Bose–Hubbard model on the maple-leaf lattice at filling 1

Each site of the infinite maple-leaf lattice (the 3.3.3.3.6 tiling, whose bonds form disjoint hexagons, disjoint triangles and dimers) holds any number of bosons, n = b†b. A site has 2 hexagon bonds, 2 triangle bonds and 1 dimer bond.
H = −Σ_hexagon K_ij − ¼ Σ_triangle K_ij − Σ_dimer K_ij + Σ u_i, with K_ij = b_i†b_j + h.c. and u = 2n(n − 1).
Bound e, the lowest energy per site at mean density ⟨n⟩ = 1.

Bounds and percentage ranges are rounded outwards (lower ends down, upper ends up). Gaps and other percentages come from the printed numbers.

Anderson's bound writes H as a sum of overlapping cluster Hamiltonians h, each at least its lowest level. Single bonds need no chemical potential here. Each h conserves N = Σ n, so small N can be diagonalized (levels at or near the minimum are rounded down, to certified floors). For the tail of large N, h is bounded by a sum of one-site floors, since ±K_ij ≤ n_i + n_j.
A hexagon bond has h = −K₁₂ + (2/7)(u₁ + u₂). On |1, 1⟩, |2, 0⟩ (symmetrized) it is [0, −2; −2, 8/7]. For N = 0…4 the lowest levels are 0, −1, −1.5087, −1.47, −0.88. For whole n the floor is (4/7)n² − (11/7)n ≥ n − 20/7 on each end, so h ≥ N − 40/7, which is at least −0.7143 from N = 5 on.
A triangle bond has 1/4 times the h of a hexagon bond.
A dimer bond has the same h as a hexagon bond.
So e ≥ −1.5087 − 0.3772 + 1/2 × (−1.5087) ≥ −2.641.

For the star of bonds around a site, let h be 0.58u + 0.15n at the centre, plus the mean of 0.25u + 0.27n − K over its 2 hexagon neighbours, plus the mean of 0.04u + 0.12n − 0.25K over its 2 triangle neighbours, plus 0.13u + 0.14n − 0.5K for its dimer neighbour. For N = 0…9 the lowest levels are 0, −0.742, −1.149, −1.386, −1.505, −1.555, −1.5597, −1.525, −1.453, −1.345, and none is below −1.204 from there to N = 16. For whole n the floor is 1.16n² − 2.76n ≥ 0.3n − 1.9 on the centre, 0.25n² − 0.615n ≥ 0.3n − 0.83 on each of 2 tips, 0.04n² − 0.105n ≥ 0.3n − 1.025 on each of 2 tips and 0.26n² − 0.62n ≥ 0.3n − 0.8 on one tip, so h ≥ 0.3N − 6.41, which is at least −1.31 from N = 17 on. The stars add up to H with u replaced by u + 0.68n, so e ≥ −0.68 − 1.5597 ≥ −2.240.

Trial states bound e from above. The best Gutzwiller product of one-site states that was found has probabilities P(0), P(1), … ≈ 0.252, 0.523, 0.200, 0.024, 0.001, <0.001, … with |⟨b⟩| = 0.95. From its unrounded amplitudes, on-site energy 1.1204 and hopping −3.1706 give e ≤ −2.050. Products of clusters of 2 sites, holding 1/3 of the hexagon bonds and 1/3 of the dimer bonds, give −2.066. Those of 3 sites, holding 5/12 of the hexagon bonds, 1/4 of the triangle bonds and 1/2 of the dimer bonds, give −2.073. Those of 4 sites, holding 1/2 of the hexagon bonds, 1/3 of the triangle bonds and 1/2 of the dimer bonds, give −2.077.

In the table, a cluster's bonds first have equal weights within a class, each with its share of its ends. Then each u, n and bond gets its own weight. The chemical potential is optimized for every entry. Sectors up to the listed N are certified one by one, on symmetric states, which hold the lowest level by Perron–Frobenius. A star's rim is the bonds among its tips. An asterisk means that the tail's floor is reached, so a higher N could do better. Gaps from the reweighted bounds to −2.077 are relative to T = 3.17, the size of the hopping energy in the cluster product.
clusters | sites | N ≤ | states in the largest sector | e ≥ (equal) | e ≥ (reweighted) | gap | seconds
bonds | 2, 2, 2 | 24 | 13 | −2.641 | −2.641 | 18% | 0.3
triangles | 3, 3 | 8 | 45 | −2.432 | −2.422 | 11% | 0.2
two triangles on one bond | 4, 4 | 10 | 286 | −2.347 | −2.334 | 8.1% | 0.7
stars | 6 | 15 | 5016 | −2.245 | −2.240 | 5.1% | 1
stars with their rims | 6 | 15 | 15504 | −2.260 | −2.240* | 5.1% | 14

Once averaged over the lattice's symmetries, a state has the same ⟨n⟩, ⟨u⟩ and ⟨K⟩ throughout each class, and reweighting exploits that. The optimum of the equally weighted stars has these uncertified averages:
part | averages | its best share of the class's u or K
α: 1 site of degree 5 | ⟨n⟩ = 1.00, ⟨u⟩ = 1.03 | 0.58
β: 2 sites of degree 1 | ⟨n⟩ = 1.00, ⟨u⟩ = 0.96 | 0.25
γ: 2 sites of degree 1 | ⟨n⟩ = 1.00, ⟨u⟩ = 0.84 | 0.04
δ: 1 site of degree 1 | ⟨n⟩ = 1.00, ⟨u⟩ = 0.96 | 0.13
2 hexagon bonds α–β | ⟨K⟩ = 1.86 | 1.00
2 triangle bonds α–γ | ⟨K⟩ = 1.75 | 1.00
1 dimer bond α–δ | ⟨K⟩ = 1.86 | 1.00
After reweighting, ⟨u⟩ = 0.99 on sites, ⟨K⟩ = 1.86 on hexagon bonds, ⟨K⟩ = 1.78 on triangle bonds and ⟨K⟩ = 1.86 on dimer bonds. Leaving the weights of n or of u unoptimized gives −2.241 or −2.245. With all weights free, also making equivalent sites agree on every P(n) up to n = 4 adds nothing visible. At the reweighted optimum (−2.240) the 6-site cluster has N = 6, and P(n) ≈ 0.231, 0.556, 0.196, 0.017, <0.001, … on a site of degree 5, against 0.247, 0.530, 0.199, 0.023, 0.001, <0.001, … in the cluster product. Thus −2.240 ≤ e ≤ −2.077, and the Gutzwiller bound is too high by 0.85% to 6.0% of T.

With the hopping scaled by s, using reweighted stars:
s | e ≥ | Gutzwiller e ≤ | its largest |⟨b⟩|
1/4 | −0.154 | −0.034 | 0.57
1/2 | −0.711 | −0.561 | 0.87
3/4 | −1.447 | −1.275 | 0.93
5/4 | −3.058 | −2.854 | 0.97
3/2 | −3.892 (limited by the tail) | −3.677 | 0.97
2 | −5.584 | −5.352 | 0.98
As e is concave in s, the true hopping energy at s = 1 is at least (−5.584 + 2.077)/1 = −3.507 and at most (−2.077 + 0.711)/0.5 = −2.732.